Lower bounds from smaller clusters, for charges (+3, −2, +2, −3) of masses (3, 3, 1, 1)

Four point charges move in continuous three-dimensional space, with H = Σ pᵢ²/2mᵢ + Σᵢ<ⱼ qᵢqⱼ/rᵢⱼ and ħ = 1. Particles 1 to 4 have charges +3, −2, +2, −3 and masses 3, 3, 1, 1. E is the bottom of the spectrum, at zero total momentum. Labels such as 12 name groups of particles. Bound E by splitting H.

Bounds are rounded outwards (lower ones down, upper ones up), with each ν in the sums over pairs rounded down. Gaps, and percentages of them, come from the printed numbers.

If H is split into pieces, E is at least the sum of their ground energies. An attraction −g/r with kinetic energy νk²/2, where the momentum k is conjugate to the separation, has the ground energy −g²/(2ν). An isolated pair has ν = 1/mᵢ + 1/mⱼ:
attracting pairs | g | ν | energy alone
12 | 6 | 2/3 | −27
14 | 9 | 4/3 | −30.38
23 | 4 | 4/3 | −6
34 | 6 | 2 | −9

Drop the repulsions (13, 24) and divide each particle's kinetic energy equally among its attractions. Rounded down, the pairs get ν₁₂ = 1/3; ν₁₄ = ν₂₃ = 2/3; ν₃₄ = 1, so E ≥ −½[36/(1/3) + 81/(2/3) + 16/(2/3) + 36/1] = −144.75. Better, particle 1 gives 0.92 to 12 and 0.08 to 14; 2 gives all to 12; 3 gives 0.43 to 23 and 0.57 to 34; 4 gives 0.93 to 14 and 0.07 to 34. Then ν₁₂ = ν₃₄ = 0.64; ν₁₄ = 0.9566; ν₂₃ = 0.43, and E ≥ −½[2 × 36/0.64 + 81/0.9566 + 16/0.43] ≥ −117.20.

At zero total momentum p₁ can be eliminated, and any combination Σcₙpₙ with cⱼ − cᵢ = 1 (and c₁ = 0) is conjugate to the separation of i and j. A semidefinite program picks
k₁₂ = p₂ + 0.5p₃ + 0.28p₄, ν₁₂ = 0.605
k₁₄ = 0.17p₂ + 0.36p₃ + p₄, ν₁₄ = 1.165
k₂₃ = −0.17p₂ + 0.83p₃ + 0.11p₄, ν₂₃ = 0.694
k₃₄ = −0.07p₂ − 0.69p₃ + 0.31p₄, ν₃₄ = 1.119
To three decimals, Σνk² is 0.664p₂² + 1.313p₃² + 1.328p₄² + 0.66p₂·p₃ + 0.66p₂·p₄ + 0.656p₃·p₄, and twice the kinetic energy is 0.667p₂² + 1.333p₃² + 1.333p₄² + 0.667p₂·p₃ + 0.667p₂·p₄ + 0.667p₃·p₄. Unrounded, the latter minus the former is positive semidefinite. So E ≥ −½[36/0.605 + 81/1.165 + 16/0.694 + 36/1.119] ≥ −92.13.

A triple can also keep part of a repulsion. Each takes a positive part of the kinetic form, which fixes its three ν (rounded here, with their shares of the isolated values; the rest of each is spent in triples that lack that pair). Its energy is at least inf (hφ)/φ for its Hamiltonian h and any φ > 0 (Barta). Here log φ is a polynomial of 255 terms in compactified distances, and Bernstein expansions verify the infimum. With optimized shares:
124: potential −4.62/r₁₂ − 6.12/r₁₄ + 5.52/r₂₄, with ν₁₂ = 0.4915 (74%), ν₁₄ = 0.8042 (60%), ν₂₄ = 0.5345 (40%). Its pair 14 alone would have −23.29, and the triple is above −23.543.
123: potential −1.38/r₁₂ − 2.96/r₂₃ + 2.1/r₁₃, with ν₁₂ = 0.1714 (26%), ν₂₃ = 0.6352 (48%), ν₁₃ = 0.2595 (19%). Its pair 23 alone would have −6.897, and the triple is above −6.943.
234: potential −1.04/r₂₃ − 0.84/r₃₄ + 0.48/r₂₄, with ν₂₃ = 0.3827 (29%), ν₃₄ = 0.3529 (18%), ν₂₄ = 0.0037 (0.28%). Its pair 23 alone would have −1.413, and the triple is above −2.192.
134: potential −2.88/r₁₄ − 5.16/r₃₄ + 3.9/r₁₃, with ν₁₄ = 0.5203 (39%), ν₃₄ = 1.2911 (65%), ν₁₃ = 0.2715 (20%). Its pair 34 alone would have −10.31, and the triple is above −10.388.
So E ≥ −23.543 − 6.943 − 2.192 − 10.388 ≥ −43.07.

From above, 200 correlated Gaussians give E ≤ −39.82, in ball arithmetic. Relative to that energy:
pieces | E ≥ | gap | seconds
pairs, equal shares | −144.75 | 264% | –
pairs, tuned shares | −117.20 | 194% | –
pairs, mixed momenta | −92.13 | 131% | 0.04
triples | −43.07 | 8.2% | 100
Thus −43.07 ≤ E ≤ −39.82, from the row for triples. Triples close 94% of the gap that pairs leave.

The rest is uncertified. The triples' own trial energies add up to −42.68, so up to about 12% of their gap comes from bounding them, and the rest from the splitting. With the repulsions dropped, the best triples would give about −89.8. In the Gaussian state the repulsion is 12.8 (13) and 18.2 (24), or 59% of the pairs' gap of 52.31. Each triple's mean in that state exceeds its bound. The last column is the loss, relative to |E|, of the best splitting without that triple and its copies.
triple | mean | excess, over all copies | loss without it
124 | −22.638 | 0.905 | 47%
123 | −6.260 | 0.683 | 6.3%
234 | −1.620 | 0.572 | 0.88%
134 | −9.302 | 1.086 | 22%

The relaxations' optimal ⟨1/r⟩, beside the Gaussian state's:
pairs | coupling | pairs' optimum | triples' optimum | Gaussians
12 | −6 | 9.92 | 6.5 | 7.36
13 | +6 | dropped | 1.9 | 2.13
14 | −9 | 7.73 | 4.8 | 4.62
23 | −4 | 5.76 | 3.0 | 2.34
24 | +6 | dropped | 2.3 | 3.03
34 | −6 | 5.36 | 2.8 | 2.59